Quantum bond vibrations in a C₂₈H₁₆ skeleton with seven six-membered rings

In a Su–Schrieffer–Heeger model without Coulomb terms, 28 π electrons in all, each of spin ½, move on 28 carbon atoms, bonded along 1–2–3–4–5–6–7–8–9–10–11–12–13–14–15–16–17–8, 1–28–27–4, 5–10, 6–25–26–27, 7–22–23–24–25, 9–14, 12–21–20–19–18–13. The one-electron matrix h has −t on each of the 34 bonds, and each t is the coordinate of its own untruncated oscillator, with the potential (t − 1)²/κ and the quantum ω. In units of an unstrained bond's hopping, κ = 1 and ω = 0.2. Enclose the ground energy E, counted from the free oscillators' zero-point energy.

Bounds are rounded outwards (lower ones down, upper ones up), and both terms of a bond's energy are rounded so as to lower it. The tables' gaps come from the printed numbers.

At t = 1, det(x + h) = (x − 1)²(x + 1)²(x²⁴ − 32x²² + 444x²⁰ − 3520x¹⁸ + 17685x¹⁶ − 59011x¹⁴ + 133184x¹² − 202945x¹⁰ + 204423x⁸ − 129966x⁶ + 47732x⁴ − 8414x² + 400). The occupied Hückel levels are −2.643, −2.351, −2.123, −1.915, −1.742, −1.519, −1.358, −1.258, −1.156, −1.000, −1.000, −0.783, −0.724, −0.267, which give −39.678. A Lewis structure that doubles 1–28, 2–3, 4–27, 5–6, 7–22, 8–17, 9–14, 10–11, 12–21, 13–18, 15–16, 19–20, 23–24, 25–26, at t = 2, gives E ≤ −14·3 = −42.

At any geometry the electrons' energy is at least −tr|X|, with X = h − μ, and tr|X| ≤ tr(A + XA⁻¹X)/2 for every matrix A > 0. That is quadratic in the t's, so H lies above a set of softened harmonic oscillators. For μ = 0 and a diagonal A, each atom adds −A/2. A bond gains −ct², with c the mean of 1/A on its two atoms, and its ground energy is −c/(1 − κc) + (ω/2)(√(1 − κc) − 1).
A = 2.6, as in McClelland's bound, gives E ≥ −28·1.3 − 34(0.625 + 0.0216) = −58.3844. Better, take A = 2.4 on the 16 atoms with two bonds and 2.8 on the twelve atoms with three bonds:
ten bonds of type 2–2: c = 5/12, 1 − κc = 7/12, energy −0.7143 − 0.0237
twelve bonds of type 2–3: c = 65/168, 1 − κc = 103/168, energy −0.6311 − 0.0217
twelve bonds of type 3–3: c = 5/14, 1 − κc = 9/14, energy −0.5556 − 0.0199
So E ≥ −(16·2.4 + 12·2.8)/2 − 10·0.738 − 12·0.6528 − 12·0.5755 = −58.1196.

From above, relaxing the bonds to t = 1 + κp, with p the bond order, moves the levels to −4.07, −3.70, −3.36, −3.10, −2.77, −2.42, −2.22, −2.02, −1.87, −1.58, −1.52, −1.32, −1.24, −0.57, at an elastic cost of 11.957. From the unrounded levels, that determinant gives E ≤ −51.554, and mixing in states with one phonon and one electron–hole pair gives E ≤ −51.809 (80 ms). The unrounded levels' HOMO–LUMO gap goes from 0.535 to 1.134. The tables give upper minus lower bound relative to the upper bound's gain over Hückel, here 12.131. The choice A = |X|, with μ at the Fermi level, makes the inequality exact at one geometry. At the relaxed one its diagonal is 2.20, 2.18, 2.15, 2.43, 2.34, 2.42, 2.42, 2.43, 2.42, 2.44, 2.01, 2.49, 2.42, 2.45, 2.13, 2.22, 2.13, 2.17, 2.19, 2.21, 2.14, 2.09, 2.22, 2.10, 2.50, 1.99, 2.50, 2.13. The first two rows are worked above, and each later bound is a separate certificate with a full matrix A.
A | E ≥ | gap
a number | −58.3844 | 54%
by number of bonds | −58.1196 | 52%
|X| with every t ≈ 1.58 | −53.716 | 16%
|X| at the relaxed geometry | −52.739 | 7.7%
optimized (20 ms) | −52.692 | 7.3%

At the relaxed geometry the comparison potential touches the true one and is convex, so for classical nuclei that geometry is the global minimum (to 10⁻⁶ in energy). The optimized A leaves frequencies of 0.51 to 0.80 times ω. Against the determinant it loses 1.138, 3.5% of that in the potential's minimum and 96.5% in zero-point energy, while the phonon admixture gains 0.255. Uncertified:
bonds | Hückel p | relaxed t | mean t in the lower bound
1–2 | 0.59 | 1.52 | 1.54
1–28 | 0.73 | 1.79 | 1.75
2–3 | 0.72 | 1.78 | 1.74
3–4 | 0.56 | 1.51 | 1.53
4–5 | 0.53 | 1.56 | 1.52
4–27 | 0.50 | 1.51 | 1.50
5–6 | 0.57 | 1.59 | 1.56
5–10 | 0.44 | 1.37 | 1.41
6–7 | 0.52 | 1.48 | 1.49
6–25 | 0.49 | 1.51 | 1.49
7–8 | 0.42 | 1.35 | 1.37
7–22 | 0.65 | 1.72 | 1.66
8–9 | 0.55 | 1.55 | 1.54
8–17 | 0.63 | 1.66 | 1.63
9–10 | 0.48 | 1.44 | 1.45
9–14 | 0.55 | 1.58 | 1.56
10–11 | 0.67 | 1.74 | 1.69
11–12 | 0.53 | 1.48 | 1.50
12–13 | 0.53 | 1.57 | 1.54
12–21 | 0.56 | 1.56 | 1.54
13–14 | 0.46 | 1.42 | 1.42
13–18 | 0.60 | 1.58 | 1.58
14–15 | 0.59 | 1.59 | 1.58
15–16 | 0.68 | 1.70 | 1.68
16–17 | 0.65 | 1.63 | 1.63
18–19 | 0.70 | 1.72 | 1.70
19–20 | 0.62 | 1.59 | 1.59
20–21 | 0.71 | 1.73 | 1.72
22–23 | 0.62 | 1.55 | 1.58
23–24 | 0.72 | 1.77 | 1.72
24–25 | 0.54 | 1.49 | 1.51
25–26 | 0.60 | 1.62 | 1.59
26–27 | 0.59 | 1.61 | 1.59
27–28 | 0.54 | 1.49 | 1.50

one change | range of relaxed t | E ≥, relaxed A | E ≥, optimized A | E ≤ | gap
ω = 0.03 | as above | −51.733 | −51.731 | −51.596 | 1.1%
ω = 0.3 | as above | −53.331 | −53.232 | −51.918 | 11%
ω = 0.5 | as above | −54.514 | −54.270 | −52.109 | 17%
ω = 1 | as above | −57.473 | −56.696 | −52.489 | 33%
κ = 0.1 | 1.04 to 1.07 | −41.017 | −41.015 | −40.898 | 9.6%
κ = 0.2 | 1.08 to 1.15 | −42.345 | −42.339 | −42.116 | 9.1%
κ = 0.3 | 1.12 to 1.22 | −43.664 | −43.654 | −43.331 | 8.8%
κ = 1.2 | 1.40 to 1.96 | −55.300 | −55.244 | −54.233 | 6.9%
κ = 1.5 | 1.47 to 2.23 | −59.132 | −59.062 | −57.877 | 6.5%